The three lowest ³S levels of C⁴⁺, with the repulsion screened at κ = 0.5

Two electrons move in continuous space around a fixed nucleus of charge 6. In atomic units,
H = p₁²/2 + p₂²/2 − 6/r₁ − 6/r₂ + exp(−0.5r₁₂)/r₁₂.
The ³S sector has L = 0, even parity and antisymmetry in the positions of 1 and 2. Its continuum starts at E∞ = −18, the 1s energy of C⁵⁺. Enclose its lowest levels E₁ ≤ E₂ ≤ E₃, relative to the binding energies Bₖ = E∞ − Eₖ, taking the bound on E₄ from a homotopy.

Bounds and the final ranges are rounded outwards (lower ends down, upper ends up), but Ritz values along the path to the nearest. Gaps, shortfalls and margins come from the printed numbers, unless stated otherwise.

The start. Dropping exp(−0.5r₁₂)/r₁₂ leaves the hydrogenic H(0), whose lowest ³S levels are at least −22.500 (1s2s), −20.000 (1s3s), −19.125 (1s4s), −18.720 (1s5s), −18.500 (1s6s), −18.368 (1s7s), −18.282 (1s8s), −18.223 (1s9s) and −18.180 (1s10s).

The homotopy. H(t) = H(0) + t × exp(−0.5r₁₂)/r₁₂ increases with t, so a lower bound on a level holds for all later t. Each step picks a t at which level j is still under the known bound ρ on level j + 1, and bounds level j by Temple's inequality, Eⱼ ≥ ⟨H⟩ − σ²/(ρ − ⟨H⟩), for a function of 101 terms with variance σ². It starts from H(0)'s level 5 less a small allowance, and rounds each bound down:
t | known | ⟨H(t)⟩ | σ² | new
1 | E₅ ≥ −18.501 | −18.6723 | 9.26e-6 | E₄ ≥ −18.673
So the index falls from 5 to 4, and that level's Ritz value at t = 1 is −18.672.

The lowest Ritz values along the path, in the homotopy's space of 101 terms:
t | E₁ | E₂ | E₃ | E₄
0 | −22.500 | −20.000 | −19.125 | −18.720
0.25 | −22.319 | −19.937 | −19.099 | −18.708
0.5 | −22.142 | −19.876 | −19.074 | −18.696
0.75 | −21.971 | −19.818 | −19.050 | −18.684
1 | −21.805 | −19.762 | −19.027 | −18.672

Temple and Lehmann. Take the bound on E₄ as ρ = −18.673. No level lies between E₃ and ρ, so (H − E₃)(H + 18.673) ≥ 0. Any ψ with ⟨H⟩ < −18.673 and variance σ² then gives E₃ ≥ ⟨H⟩ − σ²/(−18.673 − ⟨H⟩). Temple's bound uses the third Rayleigh–Ritz function, and Lehmann's the function that maximizes the right-hand side, among
ψ = P(Ω) exp(−6r₁ − 1.6r₂) + P(Ω − 2) exp(−9r₁ − 9r₂) − (1 ↔ 2),
where each P(n) is any polynomial of degree n in r₁, r₂, r₁₂ (absent for n < 0). The table gives the Ritz upper bound, that function's variance, the two lower bounds, and the gap from Lehmann to Ritz.
Ω | terms | Ritz | σ² | Temple | Lehmann | gap/B₃ | seconds
1 | 4 | 0.9 | 248 | – | – | – | 0.02
2 | 10 | −16.4 | 119 | – | – | – | 0.03
3 | 21 | −18.98 | 1.41 | −23.6 | −19.24 | 0.25 | 0.07
4 | 38 | −19.0262 | 0.0427 | −19.15 | −19.0282 | 0.0019 | 0.1
5 | 63 | −19.027169 | 0.00123 | −19.0307 | −19.027263 | 9.2e-5 | 0.4
6 | 97 | −19.027183 | 2.163e-5 | −19.027245 | −19.027197 | 1.4e-5 | 1
7 | 142 | −19.0271837 | 2.63e-6 | −19.0271912 | −19.0271856 | 1.9e-6 | 2
Up to Ω = 2 the Ritz value exceeds −18.673, so no lower bound is given. At Ω = 3, by the unrounded values, Lehmann gives up about 0.016 in ⟨H⟩ to cut σ² from 1.41 to 0.0799. Interval arithmetic certifies −19.0271856 ≤ E₃ ≤ −19.0271837, and the upper bound gives the scale B₃ ≈ 1.027.

A certificate of 10 terms:
ψ = (1 − 5.27r₂ − 0.174r₁₂ + 2.29r₂² + 0.0947r₁₂² + 2.29r₂³ − 0.0146r₁₂³ − 0.883r₂⁴) exp(−6r₁ − 1.6r₂) + (0.804r₂ + 3.78r₂²) exp(−9r₁ − 9r₂) − (1 ↔ 2)
has ⟨H⟩ ≈ −19.02514 and σ² ≈ 0.00263. Subtracting 0.00263/0.35214 gives E₃ ≥ −19.0327, which is 0.0054 B₃ short of the upper bound. Refitting without each term in turn, with unrounded coefficients, multiplies the shortfall by 2.0, 3.5, 3.5, 1.4, 2.0, 4.0, 1.4, 33, 1.5, 1.4.

Uncertified moments of three trial functions for E₃, where a cusp is the mean logarithmic slope of ψ at contact:
function | Ritz, Ω = 3 | Lehmann, Ω = 3 | Ritz, Ω = 7
⟨r₁⟩ = ⟨r₂⟩ | 1.950 | 1.877 | 2.287
⟨r₁₂⟩ | 3.664 | 3.518 | 4.335
⟨1/r₁₂⟩ | 0.3896 | 0.4323 | 0.3082
cusp in r₁ (Kato's value: −6) | −6.075 | −6.005 | −6.000

Level 2. The lower bound on E₃, rounded down, now serves as ρ = −19.028, with
ψ = P(Ω) exp(−6r₁ − 2.2r₂) + P(Ω − 2) exp(−9r₁ − 9r₂) − (1 ↔ 2).
Ω | terms | Ritz | σ² | Temple | Lehmann | gap/B₂ | seconds
1 | 4 | −16.7 | 150 | – | – | – | 0.02
2 | 10 | −19.678 | 2.09 | −22.9 | −20.16 | 0.27 | 0.02
3 | 21 | −19.7589 | 0.123 | −19.93 | −19.7648 | 0.0033 | 0.07
4 | 38 | −19.76157 | 0.00536 | −19.7689 | −19.76178 | 1.2e-4 | 0.1
5 | 63 | −19.761632 | 6.36e-5 | −19.761719 | −19.761648 | 9.1e-6 | 0.4
6 | 97 | −19.7616327 | 9.41e-6 | −19.761646 | −19.7616361 | 1.9e-6 | 0.9
Up to Ω = 1 the Ritz value exceeds −19.028, so no lower bound is given. At Ω = 2, by the unrounded values, Lehmann gives up about 0.037 in ⟨H⟩ to cut σ² from 2.09 to 0.315. So −19.7616361 ≤ E₂ ≤ −19.7616327, and the upper bound gives the scale B₂ ≈ 1.762.

A certificate of 9 terms:
ψ = (1 − 3.75r₂ − 0.0971r₁₂ + 1.68r₂² + 0.104r₁r₂ − 0.147r₁r₁₂ + 0.0379r₁₂² + 0.0244r₁r₁₂² + 0.399r₂⁴) exp(−6r₁ − 2.2r₂) − (1 ↔ 2)
has ⟨H⟩ ≈ −19.76145 and σ² ≈ 0.00261. Subtracting 0.00261/0.73345 gives E₂ ≥ −19.7651, which is 0.0020 B₂ short of the upper bound. Refitted without each term in turn, the shortfall grows by factors of 46, 52, 5.2, 18, 1.7, 1.8, 2.7, 1.3, 120.

What mattered for E₂. With the space at Ω = 5 restricted in one way at a time, the unrounded bounds lie this far from the unrounded Ritz value at Ω = 6, in units of B₂:
restriction | terms | Ritz above | Lehmann below
full space | 63 | 3.2e-7 | 8.3e-6
without exp(−9r₁ − 9r₂) | 56 | 5.4e-7 | 2.4e-5
no r₁₂ in P | 25 | 2.2e-4 | 0.0098
even powers of r₁₂ in P | 39 | 2.5e-5 | 0.0033
P linear in r₁₂ | 42 | 3.7e-6 | 4.5e-4
P quadratic in r₁₂ | 53 | 4.6e-7 | 3.7e-5

Level 1. The lower bound on E₂, rounded down, now serves as ρ = −19.77, with
ψ = P(Ω) exp(−6r₁ − 3.2r₂) + P(Ω − 2) exp(−9r₁ − 9r₂) − (1 ↔ 2).
Ω | terms | Ritz | σ² | Temple | Lehmann | gap/B₁ | seconds
0 | 1 | −19.2 | 148 | – | – | – | 0.01
1 | 4 | −21.75 | 2.17 | −22.9 | −21.94 | 0.050 | 0.02
2 | 10 | −21.8035 | 0.0610 | −21.834 | −21.8065 | 7.9e-4 | 0.03
3 | 21 | −21.804536 | 0.00197 | −21.80551 | −21.80464 | 2.7e-5 | 0.09
4 | 38 | −21.80455065 | 5.365e-5 | −21.804578 | −21.804565 | 3.8e-6 | 0.2
6 | 97 | −21.80455081 | 2.94e-6 | −21.8045523 | −21.80455147 | 1.7e-7 | 1
Up to Ω = 0 the Ritz value exceeds −19.77, so no lower bound is given. At Ω = 2, by the unrounded values, Lehmann gives up about 0.0029 in ⟨H⟩ to cut σ² from 0.0610 to 0.0117. So −21.80455147 ≤ E₁ ≤ −21.80455081, and the upper bound gives the scale B₁ ≈ 3.805.

A certificate of 8 terms:
ψ = (r₁₂ + 27r₂² − 2.6r₁r₂ − 3.8r₁² + 2.6r₁r₁₂ − 8.5r₂³ + 2.3r₁²r₂ + 3.6r₂⁴) exp(−6r₁ − 3.2r₂) − (1 ↔ 2)
has ⟨H⟩ ≈ −21.80266 and σ² ≈ 0.00818. Subtracting 0.00818/2.03266 gives E₁ ≥ −21.8067, which is 5.6e-4 B₁ short of the upper bound. Refitted without each term in turn, the shortfall grows by factors of 12, 90, 3.9, 2.3, 3.8, 4.1, 1.4, 2.6.

Where the slack in E₁ is. By quadrature, each range of the larger distance holds these shares of the Ritz function's probability and variance:
max(r₁, r₂) | probability at Ω = 4 | σ² at Ω = 2 | σ² at Ω = 4
below 0.08 | < 0.1% | 3.6% | 0.3%
0.08 to 0.3 | 0.1% | 45.0% | 13.8%
0.3 to 1 | 44.9% | 38.1% | 63.5%
1 to 3 | 54.9% | 13.1% | 22.1%
above 3 | 0.1% | 0.2% | 0.3%

What the starting level buys:
start at t = 0 | steps in t | E₄ ≥ | margin over E₃'s upper bound, in B₃
E₄ ≥ −18.72 | none | −18.72 | 0.30
E₅ ≥ −18.501 | 1 | −18.673 | 0.34
E₆ ≥ −18.368 | 1, 1 | −18.673 | 0.34
E₇ ≥ −18.282 | 1, 1, 1 | −18.673 | 0.34
E₈ ≥ −18.223 | 1, 1, 1, 1 | −18.673 | 0.34
E₉ ≥ −18.18 | 1, 1, 1, 1, 1 | −18.673 | 0.34

What follows. One unit of energy is about 27.211 eV, and the approximate values come from the lower ends. The last 2 columns show how far each lower bound falls short of the best upper one, divided by that level's scale.
k | Bₖ | ≈ Bₖ in eV | H(0) | Lehmann
1 | 3.80455081 to 3.80455147 | 104 | 0.18 | 1.7e-7
2 | 1.7616327 to 1.7616361 | 47.9 | 0.14 | 1.9e-6
3 | 1.0271837 to 1.0271856 | 28.0 | 0.095 | 1.9e-6
The fourth ³S level is bound by at most 0.68.